Is Seidl's plan optimal for five particles with a Gaussian repulsion?

On a continuous line, the unit cells from x = 0 to 10 have constant densities ρ = A 0.2, B 0.35, C 0.55, D 0.65, E 0.75, F 0.75, G 0.65, H 0.55, J 0.35, K 0.2. Pairs at distance d repel with w = exp(−d²/6.25). V is the least mean repulsion of any plan, a joint distribution of the 5 positions with density ρ.

Bounds on V are rounded outwards (lower ones down, upper ones up), and percentages come from the printed numbers. Numbers after “at least” are rounded down, and those after “within” up, as is the constant κ.

With ∫xρ = 25 and ∫x²ρ ≈ 152.2667, the mean d² of a pair is at most (1/2)(152.2667 − 625/5) ≈ 13.633, which would need a fixed centre of mass. As w is falling and convex in d², V ≥ 1.128.

The running totals of ρ are 0.2, 0.55, 1.1, 1.75, 2.5, 3.25, 3.9, 4.45, 4.8, 5. Seidl's plan puts particles where they reach t, t + 1, t + 2, t + 3 and t + 4, for t uniform in (0, 1), moving linearly through
t | positions | repulsion, at the unrounded positions
0 | 0, 2.82, 4.33, 5.67, 7.18 | 3.067
0.1 | 0.5, 3, 4.47, 5.8, 7.36 | 3.192
0.2 | 1, 3.15, 4.6, 5.93, 7.55 | 3.337
0.25 | 1.14, 3.23, 4.67, 6, 7.64 | 3.364
0.45 | 1.71, 3.54, 4.93, 6.31, 8 | 3.474
0.5 | 1.86, 3.62, 5, 6.38, 8.14 | 3.473
0.55 | 2, 3.69, 5.07, 6.46, 8.29 | 3.474
0.75 | 2.36, 4, 5.33, 6.77, 8.86 | 3.364
0.8 | 2.45, 4.07, 5.4, 6.85, 9 | 3.337
0.9 | 2.64, 4.2, 5.53, 7, 9.5 | 3.192
1 | 2.82, 4.33, 5.67, 7.18, 10 | 3.067
Integrating over t gives V ≤ 3.3271. The plan would be optimal if w were convex in d, but w is concave below d ≈ 1.77. The tangent at d = 2.81 stays under w down to 0, and using it on that stretch makes w convex and gives V ≥ 3.0463. The two differ because neighbours come within 1.34.

A plan on cell centres becomes a continuous one, with the same distances, when all particles slide together across their cells. This one gives V ≤ 3.374:
probability | cells | d | repulsion, rounded
0.2 | ADEGH | 3, 4, 6, 7, 1, 3, 4, 2, 3, 1 | 3.101
0.05 | BDEGH | 2, 3, 5, 6, 1, 3, 4, 2, 3, 1 | 3.568
0.15 | BDFFJ | 2, 4, 4, 7, 2, 2, 5, 0, 3, 3 | 3.229
0.15 | BEEGJ | 3, 3, 5, 7, 0, 2, 4, 2, 4, 2 | 3.229
0.1 | CCFFH | 0, 3, 3, 5, 3, 3, 5, 0, 2, 2 | 4.039
0.05 | CDFGJ | 1, 3, 4, 6, 2, 3, 5, 1, 3, 2 | 3.568
0.2 | CDFGK | 1, 3, 4, 7, 2, 3, 6, 1, 4, 3 | 3.101
0.1 | CEEHH | 2, 2, 5, 5, 0, 3, 3, 3, 3, 0 | 4.039

For a lower bound, take any plan and round each coordinate up or down at random, independently and without bias, to a mesh of spacing h. That adds a variance of h²/6 on average, so if w″ ≤ κ the repulsion rises by at most κh²/6 for each pair, or 5κh²/3 in all. Here w″ peaks at d² = 9.375, and κ = 0.143 suffices. Whatever the plan, each cell's weight goes equally to its ends, giving node occupations m. So for any potential u on the nodes, the rounded plan costs at least the mesh bound, Σmu + min(repulsion − Σu), minimized over all their configurations. For h = 1, with an optimal u rounded:
x = 0, 1, 2, 3, 4, 5, 6, 7, 8, 9, 10: m = 0.1, 0.275, 0.45, 0.6, 0.7, 0.75, 0.7, 0.6, 0.45, 0.275, 0.1; u = 0, 0.365, 0.911, 1.48, 1.829, 1.992, 1.829, 1.48, 0.911, 0.365, 0
Rounded down, Σmu is 6.8512 and the minimum is −3.5552, with particles at 1, 4, 4, 7 and 7.

Finer meshes, with upper bounds from sliding plans across cells of side h (the best of which stands for V in gap/V), give
h | nodes | mesh bound | 5κh²/3, rounded up | V ≥ | V ≤ | gap/V | time
1 | 11 | 3.296 | 0.239 | 3.057 | 3.374 | 9.5% | 0.03 s
1/2 | 21 | 3.310 | 0.060 | 3.250 | 3.333 | 2.5% | 0.1 s
1/4 | 41 | 3.3145 | 0.0149 | 3.2996 | 3.3200 | 0.61% | 2 s

In the finest mesh plan, particles can coincide, and the centre of mass has variance 0.20, against 0.31 in Seidl's. A particle's mean distance to its nearest neighbour, by its cell, is (uncertified)
cell | A | B | C | D | E | F | G | H | J | K
Seidl's plan | 2.49 | 1.92 | 1.59 | 1.40 | 1.34 | 1.34 | 1.40 | 1.59 | 1.92 | 2.49
mesh plan | 2.69 | 2.23 | 1.08 | 1.33 | 0.91 | 0.91 | 1.33 | 1.08 | 2.23 | 2.69

The best of these bounds are 3.2996 ≤ V ≤ 3.3200, so Seidl's plan is too high by at least 0.21%. Changing the range in w = exp(−d²/s), and taking the better of the mesh h = 1/4 and the bounds from Seidl's plan:
s | V ≥ | V ≤ | Seidl's plan | which is
1 | 0.3782 | 0.3783 | 0.3783 | optimal, as the tangent at d = 1.13 leaves w unchanged at all its distances
2.25 | 1.3161 | 1.3501 | 1.3501 | within 2.6%, but not proved optimal
16 | 5.5131 | 5.5249 | 5.5818 | too high by at least 1.0%
56.25 | 8.0683 | 8.0742 | 8.1398 | too high by at least 0.81%